Freezing one spin at a time: a lower bound for a C₁₄H₁₄ dianion with one hexagon in the Hubbard model

The neutral parent is C₁₄H₁₄, with the SMILES [CH2]C=Cc1cccc(C=C([CH2])C=C)c1. Its 14 carbons, numbered in that order, have one π orbital each, and the 14 bonds are 1–2–…–11, 12–13, 4–14, 8–14 and 10–12. The Hamiltonian is H = −t Σ hᵢⱼ + U Σ nᵢ↑nᵢ↓, where hᵢⱼ = Σσ (c†ᵢσ cⱼσ + h.c.) hops along a bond. Here t = 1 and U = 4, so energies are in units of t.

We bound E₀, the lowest energy of this finite lattice model with 16 π electrons, from below using only 14×14 matrices.

Bounds are rounded outwards (lower ones down, upper ones up), unless marked “about”. Gaps and percentages come from the printed numbers.

The Hückel levels are ±2.255, ±1.902, ±1.558, ±1.176, ±1, ±0.697 and 0 (twice), so 16 free electrons close a shell below a gap of 0.697. Minimizing the one-body part and the interaction separately gives about −9.18. From above, the best determinant found, which breaks spin symmetry with |n↑ − n↓| up to 0.85, gives −0.160 and a matrix-product state of bond dimension 200 gives E₀ ≤ −2.207, a correlation energy of 2.047.

Every multiplet has a state with eight electrons of each spin. Write H = H↑ + H↓, where H↑ has the up spins' one-body terms and half of the interaction. The down electrons don't move in H↑ (a Falicov–Kimball model), so its minimum is found by freezing them on eight atoms, raising those by 2, and filling the lowest eight levels. H↓ has the same minimum. There are 3,003 patterns, and all were bounded in interval arithmetic in 0.3 s. These are the lowest eight and the highest two. A bond is cut if just one of its ends holds a frozen electron.

frozen on | equivalent patterns | bonds cut | moving electrons there | energy ≥
{2, 4, 5, 6, 8, 10, 12, 13} | 1 | 10 | 2.83 | −1.8570
{2, 4, 6, 7, 8, 10, 12, 13} | 1 | 10 | 2.83 | −1.8559
{2, 4, 6, 8, 10, 12, 13, 14} | 1 | 10 | 2.84 | −1.8296
{2, 4, 5, 6, 7, 8, 10, 13} | 1 | 10 | 2.83 | −1.8196
{2, 4, 5, 6, 8, 10, 13, 14} | 1 | 10 | 2.83 | −1.8061
{2, 3, 4, 6, 8, 10, 12, 13} | 1 | 10 | 2.82 | −1.8059
{2, 4, 6, 7, 8, 10, 13, 14} | 1 | 10 | 2.83 | −1.8056
{2, 4, 6, 8, 9, 10, 12, 13} | 1 | 10 | 2.83 | −1.7910
{1, 2, 8, 9, 11, 12, 13, 14} | 1 | 6 | 3.07 | −0.5186
{1, 2, 3, 4, 11, 12, 13, 14} | 1 | 4 | 2.93 | −0.5124

With {2, 4, 5, 6, 8, 10, 12, 13} frozen, the filled levels are −1.355, −0.979, −0.713, −0.414, −0.158, 0, 0.814 and 0.948, and the next is 2.314. Before rounding, the filled levels add up to the table's first energy, so E₀ ≥ 2×(−1.8570) = −3.7140. That closes 78% of the distance from −9.18 to the upper bound and leaves 74% of the correlation energy.

Nothing yet makes the frozen and the moving electrons share one density, as the two spins do at Sᶻ = 0 in any multiplet. Adding Σ wᵢ(nᵢ↑ − nᵢ↓) to H↑ and subtracting it from H↓ leaves H unchanged, and keeps the halves mirror images. A moving electron now pays wᵢ and a frozen one −wᵢ. The table gives densities per spin and atom for the pattern above, each rounded on its own, and tuned values of w, with w₁ = 0.

atom | frozen | moving | trial state | w
1 | 0 | 0.89 | 0.57 | 0
2 | 1 | 0.21 | 0.56 | −0.13
3 | 0 | 0.85 | 0.63 | −0.04
4 | 1 | 0.32 | 0.57 | −0.16
5 | 1 | 0.54 | 0.58 | −0.07
6 | 1 | 0.34 | 0.55 | −0.13
7 | 0 | 0.83 | 0.58 | −0.1
8 | 1 | 0.26 | 0.57 | −0.16
9 | 0 | 0.86 | 0.63 | −0.01
10 | 1 | 0.28 | 0.57 | −0.16
11 | 0 | 0.91 | 0.57 | 0.04
12 | 1 | 0.52 | 0.52 | −0.12
13 | 1 | 0.36 | 0.52 | −0.03
14 | 0 | 0.84 | 0.59 | −0.06

lowest patterns now | bonds cut | filled levels' sum ≥ | Σw over the pattern | energy ≥
{1, 3, 5, 8, 10, 11, 12, 13} | 9 | −1.9635 | −0.54 | −1.4235
{3, 6, 9, 10, 11, 12, 13, 14} | 7 | −1.9318 | −0.51 | −1.4218
{1, 3, 5, 8, 9, 10, 12, 13} | 8 | −2.0100 | −0.59 | −1.4200
{1, 3, 4, 5, 7, 8, 10, 14} | 8 | −2.1667 | −0.75 | −1.4167
{3, 5, 8, 9, 10, 11, 13, 14} | 8 | −1.9064 | −0.49 | −1.4164
{1, 2, 3, 5, 8, 9, 10, 13} | 8 | −2.0155 | −0.6 | −1.4155

So E₀ ≥ 2×(−1.4235) = −2.8470, and the gap shrinks by 58%, to 31% of the correlation energy. For other U and electron numbers N the same steps give:

U | N | a lowest pattern at w = 0 | bonds cut | E₀ ≥ | with tuned w | E₀ ≤ (determinant)
−4 | 16 | {1, 3, 5, 7, 9, 11, 12, 14} | 14 | −41.288 | −40.693 | −38.501
0.5 | 16 | {2, 4, 6, 7, 8, 10, 12, 13} | 10 | −15.189 | −14.936 | −14.852
2 | 16 | {2, 4, 5, 6, 8, 10, 12, 13} | 10 | −9.818 | −9.082 | −7.927
8 | 16 | {2, 4, 5, 6, 8, 10, 12, 13} | 10 | 6.527 | 7.206 | 10.493
16 | 16 | {3, 4, 5, 7, 8, 9, 10, 14} | 5 | 23.811 | 24.381 | 27.546
4 | 14 | {1, 3, 4, 6, 8, 10, 13} | 13 | −8.978 | −8.978 | −6.501
4 | 18 | {2, 3, 4, 5, 6, 7, 8, 10, 14} | 5 | 2.853 | 4.090 | 6.710